N-representability conditions along a potential curve: starting from 6 electrons in 6 orbitals of the singlet [CH]CS with its C1–C2 bond stretched to 1.95 Å

We compare three geometries.
A. The singlet C₂H₄S (SMILES [CH]CS, with its heavy atoms numbered from the left), with its C1–C2 bond stretched from 1.40 to 1.95 Å. Bond lengths in Å: C2–H5 1.09.
B. The singlet C₂H₄S, with its C1–C2 bond stretched from 1.40 to 2.30 Å. Bond lengths in Å: C2–H5 1.09.
C. The singlet C₂H₄S, with its C1–C2 bond stretched from 1.40 to 3.35 Å. Bond lengths in Å: C2–H5 1.09.

We keep 6 electrons in 6 localized RHF/def2-SVP orbitals, and freeze the other 26. Filled in the mean field: 1 = σ(C2–H5), 2 = σ(C1–C2), 3 = sp(C1). Empty: 4 = p(C1), 5 = σ*(C1–C2), 6 = σ*(C2–H5).

H = Σ h_pq E_pq + ½ Σ (pq|rs)(E_pq E_rs − δ_qr E_ps), where E_pq = a_p†a_q + b_p†b_q, and a and b annihilate up and down electrons. Our bounds are for this finite model, defined by these rounded integrals, with h_pq = h_qp, (pq|rs) = (qp|rs) = (rs|pq) and all others zero. Repulsion integrals under 15 were replaced by their mean field. All energies are in millihartree. H leaves out the nuclear repulsion and the frozen electrons' energy, which change with the geometry, so only the gaps can be compared between geometries. Each integral is given at A/B/C.
h11 = −2546/−2460/−2298, h22 = −2538/−2252/−1865, h33 = −2301/−2254/−2105, h44 = −2162/−2054/−1855, h55 = −2163/−2081/−1863, h66 = −1649/−1560/−1400, h12 = −90/−72/−60, h13 = −13/−9/−1, h14 = −22/0/0, h15 = 80/42/30, h16 = −195/−169/−116, h23 = −139/−120/−48, h25 = −12/7/22, h26 = −54/−40/−43, h35 = −132/−116/−37, h45 = 11/4/0, h46 = 24/14/2, h56 = 32/39/34
(11|11) = 704/706/706, (11|22) = 360/337/307, (11|33) = 214/193/146, (11|44) = 220/193/141, (11|55) = 374/351/299, (11|66) = 636/637/636, (22|22) = 550/469/371, (22|33) = 382/361/315, (22|44) = 417/378/310, (22|55) = 525/462/371, (22|66) = 361/336/306, (33|33) = 641/645/640, (33|44) = 543/550/555, (33|55) = 421/408/379, (33|66) = 210/190/145, (44|44) = 610/611/610, (44|55) = 446/419/374, (44|66) = 218/191/140, (55|55) = 544/492/401, (55|66) = 375/349/297, (66|66) = 631/630/628
(12|12) = 15/16/17, (15|15) = 20/20/18, (16|16) = 151/151/151, (23|23) = 23/28/33, (24|24) = 21/16/0, (25|25) = 156/158/172, (26|26) = 16/15/16, (34|34) = 79/86/93, (35|35) = 37/43/50, (45|45) = 24/21/18, (56|56) = 19/17/0
(11|14) = 22/0/0, (11|25) = −111/−123/−144, (11|26) = 27/28/30, (11|35) = 24/22/0, (22|12) = 20/20/17, (22|15) = −24/−21/−15, (22|16) = 76/67/58, (22|23) = 30/30/15, (22|25) = 0/−17/−35, (22|35) = 41/36/18, (33|15) = −16/0/0, (33|16) = 21/18/0, (33|25) = 122/136/162, (44|15) = −16/0/0, (44|16) = 27/21/0, (44|23) = 18/0/0, (44|25) = 131/141/163, (55|12) = 16/16/0, (55|15) = −20/−17/0, (55|16) = 85/76/60, (55|23) = 22/22/0, (55|35) = 32/29/15, (66|14) = 19/0/0, (66|25) = −113/−123/−143, (66|26) = 20/21/23, (66|35) = 24/22/0
(12|15) = −16/−17/−16, (12|16) = 0/15/16, (15|56) = 15/0/0, (16|25) = −41/−42/−44, (23|35) = 27/33/40, (24|34) = 18/0/0, (24|45) = 21/18/0, (26|56) = −16/−15/0, (34|45) = 17/0/0

We want one set of conditions that bounds the energy E of the lowest singlet well at all three geometries. Which are needed where? The variational 2-RDM (two-electron reduced density matrix) lower bound, or bootstrap, is a semidefinite program. Its unknowns are the one- and two-body moments (expectation values), and it minimizes ⟨H⟩ under conditions that the true state meets. The moments that it finds, the minimizer, need not be those of any state. They can be taken real, and averaged over spin rotations. We start with the sum rules ⟨N⟩ = 6, ⟨E_pq N⟩ = 6⟨E_pq⟩ and ⟨S²⟩ = 0, and with ⟨O†O⟩ ≥ 0 for every O that removes two electrons (the P condition), adds two (Q) or moves one (G). At each step we try further conditions, going on to larger ones, up to a limit, if none gains much. We shortlist them by their results, and from that list keep the cheapest that lowers the largest gap at least nine tenths as much as the best.

For orbital 1, say, α1 = a1†a1, β1 = b1†b1, α1′ = 1 − α1, n1 = E11, m1 = 2 − n1, S1 is its spin, and z1 and s1 project on zero and single occupation. Numbers are computed in floating point unless they are called proved. Proved bounds are rounded outwards. Unproved energies and gains can be off by 1 in their last digit, as we round them so that they add up. Working uses the printed numbers, an expectation value given without working uses the unrounded moments, and a 0 may be a small number rounded.

The upper bounds come from trial states. Their main configurations are given as the number of electrons in each orbital, with their weights rounded down.
At A, the lowest singlet eigenvector is at −9185.581, with 222000 92.9%, 220200 3.1%, 202020 2.5%, 022002 0.68%, 112011 0.13%, 211020 0.12%.
At B, the lowest singlet eigenvector is at −8712.566, with 222000 88.4%, 202020 5.9%, 220200 3.4%, 022002 0.65%, 211200 0.48%, 200220 0.23%.
At C, the lowest singlet eigenvector is at −7981.037, with 222000 70.0%, 202020 23.6%, 220200 2.3%, 211020 0.96%, 200220 0.75%, 022002 0.52%.

Step 1. P, Q and G leave gaps of 3.730, 3.565 and 7.852.

We look at A. We show a few of the moments, rounded, in units of 10⁻⁵. We mostly pick ones that differ a lot from the trial state's, or that a test below depends on.
moment | meaning | trial state | minimizer
m1n6 | holes in σ(C2–H5) times electrons in σ*(C2–H5) | 3112 | 3363
m2m3 | holes in σ(C1–C2) times holes in sp(C1) | 520 | 4631
m2n4 | holes in σ(C1–C2) times electrons in p(C1) | 519 | 4609
m2n6 | holes in σ(C1–C2) times electrons in σ*(C2–H5) | 272 | 1515
n4n5 | electrons in p(C1) times electrons in σ*(C1–C2) | 401 | 3817
E52² | a pair from σ(C1–C2) to σ*(C1–C2) | −32289 | −33317
E53² | a pair from sp(C1) to σ*(C1–C2) | −5839 | −9718
Against the trial state, the minimizer changes the terms of H that move no electrons by +5.90. Among the others, it saves most on moving a pair from σ(C1–C2) to σ*(C1–C2) (−1.60), then a pair from sp(C1) to σ*(C1–C2) (−1.44), then an electron from σ(C1–C2) to sp(C1) (−0.97).
With K = n4 + n5 + n6 electrons excited, ⟨K(K − 1)⟩/⟨K⟩ would be 1 for double excitations alone. It is 1.08 in the trial state and 1.76 in the minimizer, whose excitations come in larger bunches.

To find the numbered tests, we scan thousands of simple inequalities at the minimizer, and pick a few that it breaks, favouring short ones with a large estimated gain.

(1) X = α1′ + β2′ − α6 takes integer values, so X(X − 1) ≥ 0.
⟨½X(X − 1)⟩ = ⟨α6 + α1′β2′ − α1′α6 − β2′α6⟩ = 891 + 292 − 876 − 378 = −71, which is impossible. The trial state gives 10.9.

We look at B. The unit is now 10⁻⁴.
moment | meaning | trial state | minimizer
n4 | electrons in p(C1) | 863 | 1084
z3 | sp(C1) empty | 384 | 446
m2m3 | holes in σ(C1–C2) times holes in sp(C1) | 175 | 460
m2n4 | holes in σ(C1–C2) times electrons in p(C1) | 237 | 649
E52 | an electron from σ(C1–C2) to σ*(C1–C2) | 69 | 4
Against the trial state, the minimizer changes the terms of H that move no electrons by +7.61. Among the others, it saves most on moving an electron from σ(C1–C2) to σ*(C1–C2) (−2.86), then a pair from sp(C1) to σ*(C1–C2) (−2.62), then an electron from σ(C1–C2) to sp(C1) (−1.58).
⟨K(K − 1)⟩/⟨K⟩ is 1.45, against 1.12 in the trial state.

Erdahl's T2 condition is ⟨O†O + OO†⟩ ≥ 0 for any sum O of products of a creator followed by two annihilators. The three-body terms cancel.
(2) This tests the amplitude for moving an electron from σ(C1–C2) to sp(C1) with the T2 operators u = b3†a2a3, v = b3†a2a5 and w = b3†a3a5, writing (u,v) for ⟨u†v + vu†⟩.
(u,u) = ⟨α2α3β3′ + α2′α3′β3⟩ = ⟨β3′ + α2′α3′ − α2′β3′ − α3′β3′⟩ = 485 + 95 − 135 − 446 = −1, which is already impossible
(v,v) = ⟨α2β3′α5 + α2′β3α5′⟩ = ⟨α2′ − α2′β3′ − α2′α5 + β3′α5⟩ = 747 − 135 − 656 + 118 = 74
(w,w) = ⟨α3β3′α5 + α3′β3α5′⟩ = ⟨α3′ − α3′β3′ − α3′α5 + β3′α5⟩ = 485 − 446 − 119 + 118 = 38
(u,v) = ⟨−a5†a3α2′ + a5†a3β3′⟩ = −19 + (−15) = −34
(u,w) = ⟨a5†a2α3′ − a5†a2β3′⟩ = −10 − 6 = −16
(v,w) = ⟨−a3†a2 + a3†a2β3′ + a3†a2α5⟩ = −226 + 96 + 69 = −61
For O = 3u + 2v + 2w, (O,O) = 9(−1) + 4(74) + 4(38) + 12(−34) + 12(−16) + 8(−61) = −649, which is impossible. The trial state gives 104.

We look at C.
moment | meaning | trial state | minimizer
n4 | electrons in p(C1) | 638 | 2513
z3 | sp(C1) empty | 319 | 487
S2·S4 | spin correlation of σ(C1–C2) and p(C1) | 0 | −1211
S3·S4 | spin correlation of sp(C1) and p(C1) | 0 | 102
E52 | an electron from σ(C1–C2) to σ*(C1–C2) | 340 | −427
Against the trial state, the minimizer changes the terms of H that move no electrons by +19.36. Among the others, it saves most on moving an electron from σ(C1–C2) to σ*(C1–C2) (−36.53).

(3) The spin of p(C1) can couple to sp(C1) only while that holds one electron, and S3·S4 is −¾ in a singlet and ¼ in a triplet. So S3·S4 ≤ ¼ s3.
⟨¼ s3 − S3·S4⟩ = ¼(219) − 102 ≈ −47, which is impossible. The trial state gives 32.

(4) This tests the amplitude for moving an electron from σ(C1–C2) to σ*(C1–C2) with the T2 operators u = b3†a2a3, v = b3†a3a5 and w = b5†a3a5.
(u,u) = ⟨α2α3β3′ + α2′α3′β3⟩ = ⟨β3′ + α2′α3′ − α2′β3′ − α3′β3′⟩ = 596 + 268 − 420 − 487 = −43, which is already impossible
(v,v) = ⟨α3β3′α5 + α3′β3α5′⟩ = ⟨α3′ − α3′β3′ − α3′α5 + β3′α5⟩ = 596 − 487 − 453 + 433 = 89
(w,w) = ⟨α3α5β5′ + α3′α5′β5⟩ = ⟨α5 − α3′α5 + α3′β5 − α5β5⟩ = 2636 − 453 + 433 − 2490 = 126
(u,v) = ⟨a5†a2α3′ − a5†a2β3′⟩ = −90 − 82 = −172
(u,w) = ⟨a5†b3†b5a2⟩ = −88
(v,w) = ⟨b5†b3α3′ − b5†b3α5⟩ = −64 − (−58) = −6
For O = 2u + v + w, (O,O) = 4(−43) + 89 + 126 + 4(−172) + 4(−88) + 2(−6) = −1009, which is impossible. The trial state gives 28.4.

T1 is like T2, but for products of three annihilators. Braces limit O to some orbitals. Three sets in braces give the orbitals for each of O's three factors. Doublet or quartet limits O to that spin. We can ask that a few orbitals have a positive reduced density matrix, with only the electron numbers and spins that the other orbitals can complete. Its higher moments are new unknowns, shared with any other condition on those orbitals.
A condition's cost is its number of Lagrange multipliers: one for an equation or inequality, and r(r + 1)/2 for each spin block with r rows, which makes 2034 for P, Q and G. Its gain is the rise in the bound when we add it and solve again.
To search for good orbitals for a type of condition, we estimate the gains of many choices at one geometry, solve with up to three of the most promising, and list the best at that geometry. Other candidates may just take the orbitals of a numbered test. In all we solve with 15 conditions, and list 11.
condition | cost | gain at A | gain at B | gain at C | largest gap
(2) with any coefficients | 6 | 0.294 | 0.396 | 2.996 | 4.856
density matrix of {3,4} | 15 | 0.000 | 0.000 | 0.346 | 7.506
(3) for every choice of orbitals | 30 | 0.000 | 0.001 | 0.368 | 7.484
T2 on {3}†{2,3}{3,5} | 34 | 0.294 | 0.396 | 2.996 | 4.856
T1 on {4}{3,5}{2,3,5} | 42 | 0.948 | 1.154 | 3.774 | 4.078
quartet T2 on {2,3,5} | 45 | 1.033 | 1.166 | 3.488 | 4.364
(1) for every choice of orbitals | 60 | 0.032 | 0.044 | 0.185 | 7.667
density matrix of {2,3,5} | 105 | 1.825 | 1.515 | 4.089 | 3.763
doublet T1 on {4}{2,3}{1,3,5,6} | 120 | 0.736 | 0.894 | 3.859 | 3.993
T2 on {3,5}†{2,3}{3,5} | 126 | 0.553 | 0.851 | 3.213 | 4.639
T1 on {2,3,4,5} | 220 | 2.143 | 1.944 | 5.262 | 2.590
We keep T1 on {2,3,4,5}, and the gaps become 1.587, 1.621 and 2.590.

Step 2. The largest gap is at C.
moment | meaning | trial state | minimizer
n4 | electrons in p(C1) | 638 | 1073
S2·S4 | spin correlation of σ(C1–C2) and p(C1) | 0 | −213
E52 | an electron from σ(C1–C2) to σ*(C1–C2) | 340 | 139
E51m2 | an electron from σ(C2–H5) to σ*(C1–C2), times holes in σ(C1–C2) | 34 | −248
E52E21 | electrons from σ(C1–C2) to σ*(C1–C2) and from σ(C2–H5) to σ(C1–C2) | −45 | −338

(5) This tests the amplitude for moving an electron from σ(C2–H5) to σ*(C1–C2) with the T2 operators u = b1†a1a2 and v = b1†a2a5.
(u,u) = ⟨α1β1′α2 + α1′β1α2′⟩ = ⟨β1′ − α1′β1′ + α1′α2′ − β1′α2′⟩ = 127 − 90 + 54 − 82 = 9
(v,v) = ⟨β1′α2α5 + β1α2′α5′⟩ = ⟨α2′ − β1′α2′ + β1′α5 − α2′α5⟩ = 2713 − 82 + 90 − 2505 = 216
(u,v) = ⟨−a5†a1β1′ + a5†a1α2′⟩ = −1 + (−98) = −99
For O = 3u + v, (O,O) = 9(9) + 216 + 6(−99) = −297, which is impossible. The trial state gives 68. Mixing in 297/365 ≈ 81% of the trial state would repair it, so alone it can close at most that much of the gap.

We solve with 11 conditions, and list 7.
condition | cost | gain at A | gain at B | gain at C | largest gap
(5) alone | 1 | 0.000 | 0.006 | 0.142 | 2.448
quartet T2 on {1,2,5} | 45 | 0.099 | 0.101 | 0.223 | 2.367
T1 on {6}{2,5}{1,2,6} | 51 | 0.289 | 0.244 | 0.678 | 1.912
density matrix of {1,2,6} | 105 | 0.464 | 0.421 | 0.469 | 2.121
density matrix of {1,5,6} | 105 | 0.318 | 0.366 | 0.544 | 2.046
density matrix of {1,2,5} | 105 | 0.188 | 0.220 | 0.540 | 2.050
doublet T1 on {1,6}{5,6}{1,2,5} | 120 | 0.561 | 0.496 | 0.955 | 1.635
We keep doublet T1 on {1,6}{5,6}{1,2,5}, and the gaps become 1.026, 1.125 and 1.635.

Step 3. The largest gap is at C.
moment | meaning | trial state | minimizer
n4 | electrons in p(C1) | 638 | 917
m2n4 | holes in σ(C1–C2) times electrons in p(C1) | 337 | 812
S2·S4 | spin correlation of σ(C1–C2) and p(C1) | 0 | −122
E52 | an electron from σ(C1–C2) to σ*(C1–C2) | 340 | 225
E53² | a pair from sp(C1) to σ*(C1–C2) | −456 | −663

T2′ extends T2 by letting each of its two squares add its own single annihilators, on any of the same orbitals, to O.
We solve with 31 conditions, and list 11.
condition | cost | gain at A | gain at B | gain at C | largest gap
quartet T1 on {1,2,3,5,6} | 55 | 0.033 | 0.115 | 0.126 | 1.509
density matrix of {1,2,6} | 105 | 0.081 | 0.129 | 0.101 | 1.534
doublet T1 on {1,6}{2,6}{1,2,5} | 120 | 0.059 | 0.060 | 0.040 | 1.595
doublet T1 on {2,5}{1,2,3}{1,3,5} | 171 | 0.053 | 0.156 | 0.085 | 1.550
T2 on {1,2,5}†{4}{2,3,5} | 216 | 0.005 | 0.021 | 0.068 | 1.567
T1 on {1,2}{2,3}{1,5,6} | 218 | 0.031 | 0.056 | 0.060 | 1.575
T1 on {1,2,5,6} | 220 | 0.090 | 0.144 | 0.135 | 1.500
T2 on {1,2,3,5}†{4}{2,3,5} | 378 | 0.047 | 0.159 | 0.108 | 1.527
T2′ on {1,2,6} | 606 | 0.054 | 0.057 | 0.056 | 1.579
T1 on {1,2,3,4,5} | 875 | 0.220 | 0.347 | 0.525 | 1.110
T2 on {2,3,4,5}†{3,4}{2,3,4,5} | 1386 | 0.200 | 0.089 | 0.376 | 1.259
We keep T1 on {1,2,3,4,5}, and the gaps become 0.806, 0.778 and 1.110.

Step 4. The largest gap is at C.
moment | meaning | trial state | minimizer
n4 | electrons in p(C1) | 638 | 867
S2·S4 | spin correlation of σ(C1–C2) and p(C1) | 0 | −105
S4·S5 | spin correlation of p(C1) and σ*(C1–C2) | 0 | −48
E52 | an electron from σ(C1–C2) to σ*(C1–C2) | 340 | 240
E51E62 | electrons from σ(C2–H5) to σ*(C1–C2) and from σ(C1–C2) to σ*(C2–H5) | −303 | −477

We solve with 12 conditions, and list 6.
condition | cost | gain at A | gain at B | gain at C | largest gap
quartet T1 | 210 | 0.031 | 0.060 | 0.097 | 1.013
quartet T2 on {1,2,5,6} | 300 | 0.030 | 0.053 | 0.129 | 0.981
density matrix of {1,2,5,6} | 860 | 0.199 | 0.311 | 0.413 | 0.697
density matrix of {2,3,4,5} | 860 | 0.296 | 0.158 | 0.439 | 0.671
quartet T2 on {1,2,3,5,6} | 1275 | 0.109 | 0.145 | 0.274 | 0.836
T2 on {1,2,5,6}†{1,6}{1,2,5,6} | 1386 | 0.063 | 0.088 | 0.166 | 0.944
We keep the density matrix of {2,3,4,5}, and the gaps become 0.510, 0.620 and 0.671.

The non-parallelity error, the largest gap less the smallest, has gone from 4.287 to 0.161. For comparison, P, Q and G would leave 0.500, 0.486 and 0.671 with all of T1 at a cost of 2695, or 0.040, 0.053 and 0.058 with all of T2′ at a cost of 30201.

For the conditions that we kept, the Lagrange multipliers write H as a constant plus terms with nonnegative expectation values (a sum-of-squares certificate, too long to print). Rounding them and the trial states, checking in exact arithmetic and rounding the result outwards proves −9186.092 ≤ E(A) ≤ −9185.581, −8713.187 ≤ E(B) ≤ −8712.566 and −7981.709 ≤ E(C) ≤ −7981.036.
Evaluating the certificate in the trial state shows where the remaining gap at C is, rounded so as to add up: 0.046 in P, 0.027 in Q, 0.342 in G, 0.111 in doublet T1 on {1,6}{5,6}{1,2,5}, 0.030 in T1 on {1,2,3,4,5} and 0.115 in the density matrix of {2,3,4,5}. The other condition has under 0.001.